Nine strictly correlated electrons in a Gaussian dot

In the continuous plane, nine electrons have a density ρ ∝ exp(−r²). Pairs at distance d repel with w = 1/d. V is the least mean repulsion of any plan, a joint distribution of the 9 positions with density ρ.

Bounds on V are rounded outwards (lower ones down, upper ones up), and percentages come from the printed numbers unless stated otherwise.

A first bound uses only ∫r²ρ = 9·1 = 9. As Σ_{i<j} d² = 9Σ|r_i|² − |Σr_i|², the mean d² of the 36 pairs is at most (1/4)·9 = 2.25, and since w is falling and convex in d², V is at least 36 times w at that d²: V ≥ 24.0.

Upper bounds. The mean number N(r) within r is 1, 2, … at r = 0.343, 0.501, 0.637, 0.767, 0.901, 1.05, 1.23, 1.48. Cut ρ into 1800 thin annuli of equal weight, deal them into 200 equally likely configurations, optimize each one's angles and rotate it at random. Placing electrons at N(r) = t, 1 + t, 2 + t, … for 0 < t < 1 gives V ≤ 31.3917, the zigzag t, 2 − t, 2 + t, 4 − t, 4 + t, … gives 31.2562, and annealing the deal gives 31.2255 (4 s).

Lower bounds. Suppose w ≥ g = u(r) + u(r′) + Σ_{l≤L} K_l(r, r′) cos lθ at all radii and mutual angles θ, where each kernel K_l is positive semidefinite. Summed over all pairs and self-pairs, its term is a sum of squared multipole moments, which average at least those of ρ (zero for l > 0). So V ≥ 8∫ρu + ½∬ρρK₀ − ½Σ∫ρK_l(r, r). A semidefinite program finds g in 18 radial splines, and interval arithmetic checks it everywhere, lowering it slightly where needed. Gaps to the best plan are relative to its repulsion:
L | unknowns | V ≥ | gap | time | g at r = r′ = 0.83
0 | 171 | 23.2715 | 25% | 4 s | 0.602
1 | 342 | 28.9509 | 7.3% | 5 s | 0.845 + 0.339 cos θ
2 | 513 | 30.6238 | 1.9% | 4 s | 0.981 + 0.525 cos θ + 0.147 cos 2θ
3 | 684 | 31.1226 | 0.33% | 5 s | 1.063 + 0.648 cos θ + 0.235 cos 2θ + 0.067 cos 3θ
4 | 855 | 31.2029 | 0.072% | 7 s | 1.100 + 0.703 cos θ + 0.278 cos 2θ + 0.097 cos 3θ + 0.022 cos 4θ
6 | 1197 | 31.2039 | 0.069% | 10 s | 1.101 + 0.706 cos θ + 0.281 cos 2θ + 0.099 cos 3θ + 0.023 cos 4θ + 0.001 cos 6θ
Terms of g under 0.0005 in size are left out.

So 31.2039 ≤ V ≤ 31.2255. What follows is uncertified. In the best plan, multipole fluctuations account for 4% of the unrounded gap (l = 0), 20% (l = 1), 5% (l = 2), 10% (l = 3) and 3% (l = 4). The rest is any other l, w − g on the plan's pairs, and discretization.

The bound's derivative approximates the Kantorovich potential v = δV/δρ; a trap −v would balance the repulsion. The last three columns are averages over the best plan, for an electron at r and for the count within r:
r | N(r) | ρ | v − v(2) | r² × outward force | distance to nearest neighbour | count's variance
0.15 | 0.20 | 2.8 | 6.74 | 0.04 | 0.64 | 0.16
0.26 | 0.59 | 2.7 | 6.49 | 0.18 | 0.63 | 0.24
0.42 | 1.46 | 2.4 | 5.95 | 0.68 | 0.65 | 0.28
0.55 | 2.35 | 2.1 | 5.39 | 1.38 | 0.67 | 0.46
0.66 | 3.18 | 1.9 | 4.86 | 2.25 | 0.66 | 0.20
0.78 | 4.10 | 1.6 | 4.24 | 3.16 | 0.69 | 0.44
0.89 | 4.92 | 1.3 | 3.68 | 3.99 | 0.73 | 0.16
1 | 5.69 | 1.1 | 3.15 | 4.72 | 0.79 | 0.21
1.2 | 6.87 | 0.68 | 2.27 | 5.79 | 0.89 | 0.28
1.3 | 7.34 | 0.53 | 1.89 | 6.22 | 0.94 | 0.25
1.6 | 8.30 | 0.22 | 0.923 | 7.08 | 1.1 | 0.21
2 | 8.84 | 0.052 | 0 | 7.59 | 1.5 | 0.14

How closely the rounded series for g follow w at r = r′ = 0.83 (rounded and not yet lowered, they can slightly exceed it):
θ | w | L = 1 | L = 2 | L = 4 | L = 6
15° | 4.615 | 1.172 | 1.615 | 2.099 | 2.108
30° | 2.328 | 1.139 | 1.509 | 1.837 | 1.840
45° | 1.574 | 1.085 | 1.352 | 1.507 | 1.507
60° | 1.205 | 1.015 | 1.170 | 1.205 | 1.204
75° | 0.990 | 0.933 | 0.990 | 0.984 | 0.982
90° | 0.852 | 0.845 | 0.834 | 0.844 | 0.842
105° | 0.759 | 0.757 | 0.718 | 0.757 | 0.756
120° | 0.696 | 0.676 | 0.645 | 0.696 | 0.696
150° | 0.624 | 0.551 | 0.600 | 0.619 | 0.618
180° | 0.602 | 0.506 | 0.603 | 0.600 | 0.601

Each program's dual is a relaxed pair distribution. In any plan 9 + 2⟨Σ_{i<j} cos lθ⟩ is a mean square, but these distributions need to keep it nonnegative only for l ≤ L:
l | L = 1 | L = 2 | L = 4 | L = 6 | plan
1 | 0.4 | 0.1 | 0.2 | 0.2 | 0.1
2 | −57 | 2.0 | 0.2 | 0.2 | 0.2
3 | 31 | −46 | 5 | 5 | 4
4 | 62 | 39 | 2.9 | 2.3 | 1.5
5 | −22 | 8 | −2.5 | 1.7 | 0.7
6 | −27 | 41 | 45 | 44 | 37

Some of the plan's configurations, as radii and angles from the outermost, with their repulsion before rounding:
1.7 at 0°, 1.4 at 164°, 1.2 at 83°, 0.96 at 262°, 0.73 at 322°, 0.66 at 205°, 0.61 at 35°, 0.55 at 126°, 0.11 at 281°: repulsion 31.1
2.1 at 0°, 1.3 at 151°, 1.1 at 77°, 0.99 at 255°, 0.82 at 317°, 0.66 at 198°, 0.62 at 24°, 0.45 at 117°, 0.18 at 281°: repulsion 30.8
1.6 at 0°, 1.4 at 139°, 1.1 at 248°, 1.0 at 69°, 0.81 at 308°, 0.74 at 190°, 0.52 at 16°, 0.44 at 116°, 0.24 at 256°: repulsion 31.4
1.8 at 0°, 1.3 at 130°, 1.1 at 241°, 0.95 at 64°, 0.88 at 303°, 0.74 at 184°, 0.54 at 6°, 0.38 at 110°, 0.29 at 257°: repulsion 31.3
1.9 at 0°, 1.2 at 125°, 1.2 at 235°, 0.91 at 300°, 0.91 at 60°, 0.73 at 180°, 0.55 at 0°, 0.33 at 106°, 0.33 at 254°: repulsion 31.2